Casimir bounds for Mn₁₀ as a 10-site fragment of the face-centred cubic lattice

All 10 sites are Mn³⁺ (s = 2). H = Σ J Sᵢ·Sⱼ over 14 bonds (model values, cm⁻¹):
J = 12 on 1–3, 2–4, 3–5, 4–5, 5–6, 5–7
J = 10 on 3–6, 4–7, 6–8, 6–10, 7–9, 7–10, 8–10, 9–10
Bound E₀, the lowest of its 9,765,625 energies, by splitting H into solvable pieces.

Bounds are rounded outwards (lower ones down, upper ones up). Gaps, the slack and its shares come from the printed numbers.

If H is a sum of pieces, E₀ is at least the sum of their lowest eigenvalues. S(A) sums the spins on the sites A, so S(A)² = Σ s(s+1) + 2Σ Sᵢ·Sⱼ. Two such spins of sizes a and b, coupled to c (written a ⊗ b → c), have S(A)·S(B) = [c(c+1) − a(a+1) − b(b+1)]/2. Images are under (1 2)(3 4)(6 7)(8 9).

Minimizing each bond, E₀ ≥ −6×12×2×(2 + 1) − 8×10×2×(2 + 1) = −912. That would need S₅·S(3,4,6,7) = −4×6 = −24, below its minimum −18.

A star is a site with some of its neighbours. A linear program shares the couplings among stars:
  10 S₁₀·S(6,7,8,9) ≥ −10×2×(8 + 1) = −180
  10 S₆·S(3,5,8) ≥ −10×2×(6 + 1) = −140; likewise S₇·S(4,5,9)
  12 S₃·S(1,5) ≥ −12×2×(4 + 1) = −120; likewise S₄·S(2,5)
  2 S₅·S(6,7) ≥ −2×2×(4 + 1) = −20
Pairs in several pieces get their full J: 10 + 2 = 12 on 5–6 (and pairs equivalent by symmetry). So E₀ ≥ −180 − 2×140 − 2×120 − 20 = −720. No weights do better: ⟨Sᵢ·Sⱼ⟩ = −6 on 1–3, 2–4; −4 on 3–5, 3–6, 4–5, 4–7, 6–10, 7–10; −5 on 5–6, 5–7, 6–8, 7–9, 8–10, 9–10 obeys all such inequalities at this energy. But it makes S(6,8,10)² = 18 + 2×(−2×5 − 4) = −10, below its minimum 0.

Adding triangles:
  2 S₅·S(3,4,6,7) ≥ −2×2×(8 + 1) = −36
  5 S(3,5,6)² ≥ 0; likewise S(4,5,7)²
  5 S(6,8,10)² ≥ 0; likewise S(7,9,10)²
  12 S₁·S₃ ≥ −12×2×(2 + 1) = −72; likewise S₂·S₄
Pairs in several pieces get their full J: 10 + 2 = 12 on 3–5, 5–6 (and pairs equivalent by symmetry). Subtract the squares' s(s+1) terms, 60×6 = 360. So E₀ ≥ −36 − 2×72 − 360 = −540. Bicliques such as S(5,10)·S(6,7) gain nothing.

S(A)², S(B)² and S(A)·S(B) commute, so mixed pieces are solvable too, bonded or not:
  4.15 S₅·S(3,4,6,7) + 0.6 S(3,4,6,7)² is least at 2 ⊗ 6 → 4: 4.15×(−14) + 0.6×42 = −32.9
  10 S₁₀·S(6,7,8,9) + 2.75 S(6,7,8,9)² is least at 2 ⊗ 3 → 1: 10×(−8) + 2.75×12 = −47
  7.85 S₃·S(1,5,6) + 1.95 S(1,5,6)² is least at 2 ⊗ 4 → 2: 7.85×(−10) + 1.95×20 = −39.5 [2 images]
  −1.2 S(3,6)·S(4,7) + 0.475 S(3,6)² + 0.475 S(4,7)² is least at 4 ⊗ 4 → 8: −1.2×16 + 0.475×20 + 0.475×20 = −0.2
  −5.5 S(6,8)·S(7,9) + 2.25 S(6,8)² + 2.25 S(7,9)² is least at 0 ⊗ 0 → 0: −5.5×0 + 2.25×0 + 2.25×0 = 0
  −3.9 S₁·S(5,6) + 1.975 S(5,6)² is least at 2 ⊗ 1 → 3: −3.9×2 + 1.975×2 = −3.85 [2 images]
  4.15 S₁·S₃ ≥ −4.15×2×(2 + 1) = −24.9; likewise S₂·S₄
Pairs in several pieces get their full J: 7.85 + 4.15 = 12 on 1–3, 3–5; 3.9 − 3.9 = 0 on 1–5, 1–6; 1.2 − 1.2 = 0 on 3–4, 3–7; 7.85 + 1.2 + 0.95 = 10 on 3–6; 4.15 + 3.95 + 3.9 = 12 on 5–6; 5.5 + 1.2 − 1.2 − 5.5 = 0 on 6–7; 5.5 + 4.5 = 10 on 6–8; 5.5 − 5.5 = 0 on 6–9, 8–9 (and pairs equivalent by symmetry). Subtract the squares' s(s+1) terms, 43.9×6 = 263.4. So E₀ ≥ −32.9 − 47 − 2×39.5 − 0.2 − 2×3.85 − 2×24.9 − 263.4 = −480.

Any state's mean energy bounds E₀ from above. A collinear state with 3, 4, 6, 7 down frustrates 3–6, 4–7, 8–10, 9–10 and gives −6×48 − 4×40 + 4×40 = −288. In a coupled state Sᵢ acts as gᵢS(A) (projection theorem), with g = 1 at first. Joining A to B adds the energy K times the product S(A)·S(B), where K = Σ J gᵢgⱼ over the bonds between them:
  Align S(6,7) to 4: g = 1/2.
  Align S(8,9) to 4: g = 1/2.
  S₁ with S₃, 2 ⊗ 2 → 0: product (0 − 6 − 6)/2 = −6, K = 12, energy −72.
  S₂ with S₄, 2 ⊗ 2 → 0: product (0 − 6 − 6)/2 = −6, K = 12, energy −72.
  S₅ with S(6,7), 2 ⊗ 4 → 2: product (6 − 6 − 20)/2 = −10, K = 2×12×(1/2) = 12, energy −120; g scales by (6 − 10)/6 = −2/3 and 5/3.
  S(5,6,7) with S₁₀, 2 ⊗ 2 → 2: product (6 − 6 − 6)/2 = −3, K = 2×10×(5/6) = 50/3, energy −50; g scales by 1/2 and 1/2.
  S(5,6,7,10) with S(8,9), 2 ⊗ 4 → 2: product (6 − 6 − 20)/2 = −10, K = 2×10×(5/12)×(1/2) + 2×10×(1/2)×(1/2) = 55/6, energy −275/3.
So E₀ ≤ −2×72 − 120 − 50 − 275/3 = −1217/3, with S = 2 carried by S(5…10).

method | certified E₀ | relative gap to −444.55
14 bonds | ≥ −912.00 | 105%
+ 54 stars | ≥ −720.00 | 62%
+ 4 triangles | ≥ −540.00 | 21%
+ 1 biclique | ≥ −540.00 | 21%
10 pieces as above | ≥ −480.00 | 8.0%
best mixed pieces found (1 s) | ≥ −478.57 | 7.7%
SDP, ⟨O†O⟩ ≥ 0 for O linear in the spins (25 moments, <0.1 s) | ≥ −530.41 | 19%
SDP, O quadratic (560 moments, 0.2 s) | ≥ −459.72 | 3.4%
collinear | ≤ −288.00 | 35%
coupled | ≤ −405.66 | 8.7%
matrix-product state (80 multiplets kept, S = 0, 2 s) | ≤ −444.55 | 0

Uncertified ⟨Sᵢ·Sⱼ⟩, averaged over images, in the matrix-product state (coupled state in brackets): −5.40 (−6.00) on 1–3, −2.70 (0.00) on 3–5, −1.13 (0.00) on 3–6, −3.02 (−5.00) on 5–6, −2.99 (−2.08) on 6–8, −1.95 (−2.50) on 6–10, −2.81 (−2.50) on 8–10. The last split's slack, −444.55 + 480 = 35.45, divides among its pieces by how far their means in that state (from unrounded correlations) exceed their minima:
piece | mean | minimum | share with images
−5.5 S(6,8)·S(7,9) + 2.25 S(6,8)² + 2.25 S(7,9)² | 7.4 | 0 | 21%
7.85 S₃·S(1,5,6) + 1.95 S(1,5,6)² | −36.34 | −39.5 | 18%
−3.9 S₁·S(5,6) + 1.975 S(5,6)² | −1.05 | −3.85 | 16%
4.15 S₁·S₃ | −22.4 | −24.9 | 14%
10 S₁₀·S(6,7,8,9) + 2.75 S(6,7,8,9)² | −42.4 | −47 | 13%
4.15 S₅·S(3,4,6,7) + 0.6 S(3,4,6,7)² | −29.3 | −32.9 | 10%
−1.2 S(3,6)·S(4,7) + 0.475 S(3,6)² + 0.475 S(4,7)² | 2.7 | −0.2 | 8%